Second-order bounds on the π population of C7 in benzofuran

Benzofuran, C₈H₆O, has the SMILES c1ccc2occc2c1, whose order numbers its heavy atoms. It is held planar, with these (y, z) in Å: C1 (0.54, −1.97), C2 (−0.87, −1.93), C3 (−1.55, −0.72), C4 (−0.77, 0.44), O5 (−1.24, 1.72), C6 (−0.13, 2.53), C7 (1.02, 1.82), C8 (0.64, 0.43), C9 (1.30, −0.81). Hydrogens lie on the outer bisectors, with C–H = 1.09 Å. Ĥ is the Coulomb Hamiltonian of 8 of its 10 valence π electrons (54 electrons in all are frozen) in 8 orbitals: π₂² π₃² π₄² π₅² of Hartree–Fock (RHF) in 6-31G, and the 4 virtual π combinations closest to the STO-3G space. Its rounded integrals define a finite-basis problem, not the continuum one. Energies are in Eh, with totals counted from E(RHF) = −381.130 Eh. The Fock levels are π₂ −0.492, π₃ −0.410 (34% on C7), π₄ −0.327 (30% on C1), π₅ −0.305 (22% each on C2 and C6), π₆ 0.191 (23% on C6), π₇ 0.234, π₈ 0.313 (33% on C7) and π₉ 0.463 (21% on C8). Percentages are uncertified weights of orbitals on atoms and, below, of vectors in excitations i → a of the RHF determinant (only the largest are listed).

ψ is the lowest of 1764 ¹A′ states (in Cs), and A is the π population of C7, the number of electrons in its atomic orbital. Operators are projected on these states. Atomic orbitals are the valence STO-3G functions, projected on all valence π orbitals, inactive ones included, and Löwdin-orthogonalized. Enclose ⟨A⟩ in ψ with a width quadratic in the error of the trial states φ: configuration interaction truncated by excitation rank. A sharp floor under the second level may be used. Bounds are rounded outwards. Widths are taken from the printed bounds; other table entries, intermediate steps and diagnostics use unrounded values.

As exceptions, shares of the width and ratios quoted in the text come from the printed numbers. The bound s on the sine of φ's angle to ψ is rounded up.

The one-electron matrix of A has the rounded eigenvalues 0 (×7), 0.956, and the frozen electrons add 0.088. Filling the unrounded ones from either end with 4 pairs gives A₋ = 0.08 ≤ A ≤ A₊ = 2. The second ¹A′ level (37% π₄ → π₆), rounded down, is β = 0.144. A verified Cholesky factorization of Ĥ − β plus a rank-one term proves that only ψ lies below it (this step needs the whole matrix, and is not timed below). Let E and a be the means in φ, r = (Ĥ − E)φ, σ = ‖r‖ and f = (A − a)φ. By Temple and Eckart, the sine of φ's angle to ψ is at most s = σ/√(σ² + (β − E)²).

For x ⊥ φ, subtracting [Ĥ, |x⟩⟨φ| − |φ⟩⟨x|] from A leaves ⟨A⟩ unchanged since ψ is an eigenstate (the hypervirial theorem). In φ, the mean becomes a′ = a − 2⟨r, x⟩ and the spread ρ = ‖f − Kx‖, where K is Ĥ − E projected off φ. Splitting ψ along and across φ then puts ⟨A⟩ between a′ ∓ 2sρ + s²(A∓ − a′ ∓ 2σ‖x‖), and solving Kx ≈ f removes the term linear in s.

CISDTQ5 has E = −0.0874 and σ = 0.01772, so s = 0.01772/√(0.01772² + 0.2314²) ≈ 0.0764. It has a = 1.0619, ‖f‖ = 0.5744 and ⟨r, f⟩ = −7.89×10⁻⁶. On f, K has mean 0.51166 and root mean square 0.51938, so the best multiple is x = (0.51166/0.51938²) f = 1.90 f, with ρ = 0.5744×√(1 − (0.51166/0.51938)²) ≈ 0.0987. With x minimizing ρ among m vectors f, Kf, …:
m | ms | ρ | ‖x‖ | a′ | 2sρ | lower | upper
0 | – | 0.574 | 0 | 1.0619 | 0.0877 | 0.96 | 1.16
1 | 8 | 0.0987 | 1.09 | 1.0619 | 0.0151 | 1.040 | 1.083
2 | 14 | 0.0512 | 1.14 | 1.0618 | 0.00781 | 1.048 | 1.076
4 | 21 | 0.0145 | 1.16 | 1.0619 | 0.00222 | 1.053 | 1.070
8 | 31 | 0.00152 | 1.17 | 1.0619 | 0.000232 | 1.055 | 1.068
16 | 46 | 1.02×10⁻⁵ | 1.17 | 1.0619 | 1.56×10⁻⁶ | 1.055 | 1.068

At m = 8 the bounds are 1.0619 − 0.000232 − 0.00583×(0.982 + 0.041) and 1.0619 + 0.000232 + 0.00583×(0.938 + 0.041). The two terms in ρ are then 3.6% of the width, against 88% at m = 0. The last x is 40% π₃ → π₈, 18% π₅ → π₈ and 12% π₃ → π₆, and its largest contributions to a′ − a are −1.1×10⁻⁵ (π₃² π₄² π₅² → π₆² π₇² π₈²), −5.7×10⁻⁶ (π₂ π₃² π₄ π₅² → π₆² π₇ π₈² π₉) and −3.7×10⁻⁶ (π₂ π₃ π₄² π₅² → π₆² π₇² π₈ π₉).

Diagonalization gives 1.06185, from which these errors are counted. Each row uses the first m within 15% of its best width (before clipping to A's range), and the last column divides its width by 0.0110, the distance from RHF's 1.0729 to the uncertified true 1.0619 (A₋ or A₊ marks a bound no better than that):
φ | dimension | σ | s | error of a | of the last a′ | width at m = 0 | m used | lower | upper | relative width
RHF | 1 | 0.260 | 0.875 | 0.011 | −0.0049 | 1.9 | 2 | A₋ | A₊ | 170
CISD | 153 | 0.0975 | 0.399 | 0.0036 | −8.0×10⁻⁵ | 1.3 | 4 | 0.85 | 1.27 | 38
CISDT | 569 | 0.0913 | 0.376 | 0.0012 | 9.7×10⁻⁵ | 1.3 | 4 | 0.87 | 1.25 | 35
CISDTQ | 1195 | 0.0207 | 0.0893 | 0.00021 | −2.4×10⁻⁶ | 0.23 | 8 | 1.053 | 1.070 | 1.5
CISDTQ5 | 1611 | 0.0177 | 0.0764 | 2.4×10⁻⁵ | 3.2×10⁻⁶ | 0.20 | 8 | 1.055 | 1.068 | 1.2
CISDTQ56 | 1747 | 0.00178 | 0.00768 | 2.2×10⁻⁶ | −4.5×10⁻⁸ | 0.019 | 16 | 1.06179 | 1.06191 | 0.011

From CISD to CISDTQ56, s falls 52-fold, the plain width 68-fold and the corrected one 3500-fold. The RHF value, 1.072876, is first excluded by CISDTQ, and CISDTQ56 proves that correlation in this space lowers ⟨A⟩ by 0.01096 to 0.01109. Of the uncertified shift, −0.0110, changes of occupation (chiefly π₄ −0.075, π₅ −0.086, π₆ +0.088, π₇ +0.075 and π₈ +0.054) supply −0.0041. The other −0.0069 is off-diagonal, A_pq times the density matrix, with its largest terms from π₃–π₆ (2×0.163×(−0.0139) ≈ −0.0045), π₃–π₈ (2×0.335×(−0.00337) ≈ −0.0023) and π₃–π₅ (2×0.206×0.00434 ≈ 0.0018).